Cutting a C₂₂H₁₆ dianion with four hexagons into fragments: lower bounds in the Hubbard model

The neutral parent is C₂₂H₁₆, with the SMILES C=Cc1cccc(-c2cccc3ccc4ccccc4c23)c1. Its 22 carbons, numbered in that order, have one π orbital each, and the 25 bonds are 1–2–…–21, 3–22, 7–22, 8–21, 12–21 and 15–20. The Hamiltonian is H = −Σ tᵢⱼhᵢⱼ + U Σ nᵢ↑nᵢ↓, where hᵢⱼ = Σσ (c†ᵢσ cⱼσ + h.c.) hops along a bond. The hopping tᵢⱼ is 1.1 on 1–2, 0.9 on 2–3 and 7–8, and 1 on the other bonds, with U = 6.

We bound E₀, the lowest energy of this finite lattice model with 24 π electrons, using interacting pieces of at most six atoms.

Bounds are rounded outwards (lower ones down, upper ones up, after a tiny safety margin that can shift even round values). Gaps and percentages come from the printed numbers.

From above, the best determinant found, which breaks spin symmetry with |n↑ − n↓| up to 0.93, gives 2.130 and a matrix-product state of bond dimension 300 gives E₀ ≤ −1.248, with a hopping energy of −20.4. For a lower bound, put xᵢ = nᵢ − 1 and qᵢ = xᵢ²/2. Since Σxᵢ = 2, the on-site terms equal 6Σqᵢ + 6, and any multiple μ(Σxᵢ − 2) can be subtracted. If H is cut into pieces, E₀ is at least the sum of their lowest eigenvalues, each taken over all electron numbers N and spins S (Anderson's bound).

Start with the bonds. Each term is shared equally among those of the 25 pieces that contain it. Here μ = 3, which leaves a constant of 12. Like pieces share a row.

piece | how many | N, S | energy ≥
−1.1h₁₂ + 6q₁ + 3q₂ − 3x₁ − 1.5x₂ | 1 | 3, 1/2 | −1.10001
−0.9h₂₃ + 3q₂ + 2q₃ − 1.5x₂ − x₃ | 1 | 2, 0 | −0.95720
−h₃₄ + 2q₃ + 3q₄ − x₃ − (3/2)x₄ | 10 | 2, 0 | −1.12489
−h₄₅ + 3(q₄ + q₅) − (3/2)(x₄ + x₅) | 8 | 2, 0 or 3, 1/2 | −1.00001
−0.9h₇₈ + 2(q₇ + q₈) − (x₇ + x₈) | 1 | 2, 0 | −1.05913
−h₈,₂₁ + 2(q₈ + q₂₁) − (x₈ + x₂₁) | 4 | 2, 0 | −1.23607

So E₀ ≥ 12 − 1.10001 − 0.95720 − 10×1.12489 − 8×1.00001 − 1.05913 − 4×1.23607 = −15.30960. The pieces' ground states disagree: ⟨q₂⟩ is 0.112 in {2, 3} but 0.250 in {1, 2} (the trial state has 0.068). Moving a little of a term to the piece where it contributes the higher energy raises the sum.

The next table tunes the shares, then adds a free-electron piece that spans the whole graph (its minimum is −Σ|one-electron levels|), and then lets overlapping pieces trade terms Sᵢ·Sⱼ, xᵢxⱼ and longer hops that cancel in the sum. Each entry has its own tuned μ. A piece that lies inside a larger one is dropped. A linking piece is a bond that those rings miss, with its neighbours if that makes at most six.

pieces | how many | atoms in each | equal | tuned | free piece | trades | gap/hopping energy | seconds
bonds | 25 | 2 | −15.31 | −15.10 | −11.15 | −11.15 | 49% | 5.4
stars (an atom and its neighbours) | 21 | 3–4 | −6.07 | −4.72 | −4.72 | −4.66 | 17% | 11
connected triples | 35 | 3 | −7.95 | −6.72 | −6.60 | −6.10 | 24% | 20
hexagons with linking pieces | 6 | 5–6 | −3.80 | −3.28 | −3.28 | −3.15 | 9.3% | 25
connected sets of four | 57 | 4 | −7.32 | −4.17 | −4.17 | −3.99 | 13% | 85
bonds with all their neighbours | 24 | 4–6 | −5.73 | −3.64 | −3.64 | −3.38 | 10% | 84

For the hexagons with linking pieces, the three steps remove 20%, 0% and 5% of the equal shares' gap.

Here is a whole certificate on the hexagons with linking pieces, with the shares from the column “tuned” rounded. Here μ = 1.9, which leaves a constant of 9.8. A piece's slack is its mean in the trial state less its bound.

piece | copies | N, S | energy ≥ | slack
−1.1h₁₂ − 0.9h₂₃ − 0.3h₃₄ − 0.4h₃,₂₂ + 6(q₁ + q₂) + 3.4q₃ + 0.6q₄ + 1.2q₂₂ − 1.9(x₁ + x₂) − x₃ − 0.1x₄ − 0.3x₂₂ | 1 | 5, 1/2 | −1.368 | 0.139
−0.7(h₃₄ + h₆₇) − 0.6(h₃,₂₂ + h₇,₂₂) − (h₄₅ + h₅₆) + 2.6q₃ + 5.4(q₄ + q₆) + 6q₅ + 2.3q₇ + 3.7q₂₂ − 0.9x₃ − 1.8x₄ − 1.9x₅ − 1.7x₆ − 0.8x₇ − 1.3x₂₂ | 1 | 7, 1/2 | −2.305 | 0.164
−0.3h₆₇ − 0.9h₇₈ − 0.4(h₇,₂₂ + h₈₉) − 0.6h₈,₂₁ + 0.6q₆ + 3.7q₇ + 4.2q₈ + 0.8q₉ + q₂₁ + 1.1q₂₂ − 0.2(x₆ + x₉ + x₂₁) − 1.1x₇ − 1.2x₈ − 0.3x₂₂ | 1 | 7, 1/2 | −1.371 | 0.359
−0.6h₈₉ − 0.4(h₈,₂₁ + h₁₂,₂₁) − (h₉,₁₀ + h₁₀,₁₁ + h₁₁,₁₂) + 1.8q₈ + 5.2q₉ + 6(q₁₀ + q₁₁) + 2.9q₁₂ + 1.6q₂₁ − 0.7x₈ − 1.7x₉ − 1.9(x₁₀ + x₁₁) − 0.9x₁₂ − 0.4x₂₁ | 1 | 7, 1/2 | −2.314 | 0.313
−(h₁₂,₁₃ + h₁₃,₁₄ + h₁₄,₁₅ + h₂₀,₂₁) − 0.6h₁₂,₂₁ − 0.5h₁₅,₂₀ + 3.1q₁₂ + 6(q₁₃ + q₁₄) + 3q₁₅ + 3.3q₂₀ + 3.4q₂₁ − (x₁₂ + x₁₅) − 1.9(x₁₃ + x₁₄) − 1.1x₂₀ − 1.3x₂₁ | 1 | 6, 0 | −2.960 | 0.703
−(h₁₅,₁₆ + h₁₆,₁₇ + h₁₇,₁₈ + h₁₈,₁₉ + h₁₉,₂₀) − 0.5h₁₅,₂₀ + 3q₁₅ + 6(q₁₆ + q₁₇ + q₁₈ + q₁₉) + 2.7q₂₀ − 0.9x₁₅ − 1.9(x₁₆ + x₁₇ + x₁₈ + x₁₉) − 0.8x₂₀ | 1 | 6, 0 | −2.820 | 0.410

So E₀ ≥ 9.8 − 1.368 − 2.305 − 1.371 − 2.314 − 2.960 − 2.820 = −3.338. The slacks add up to 2.088, which is this certificate's gap up to rounding, and 34% of that lies in the piece on {12, 13, 14, 15, 20, 21}. The best entry in the table of all the cuts gives −3.15 ≤ E₀ ≤ −1.248.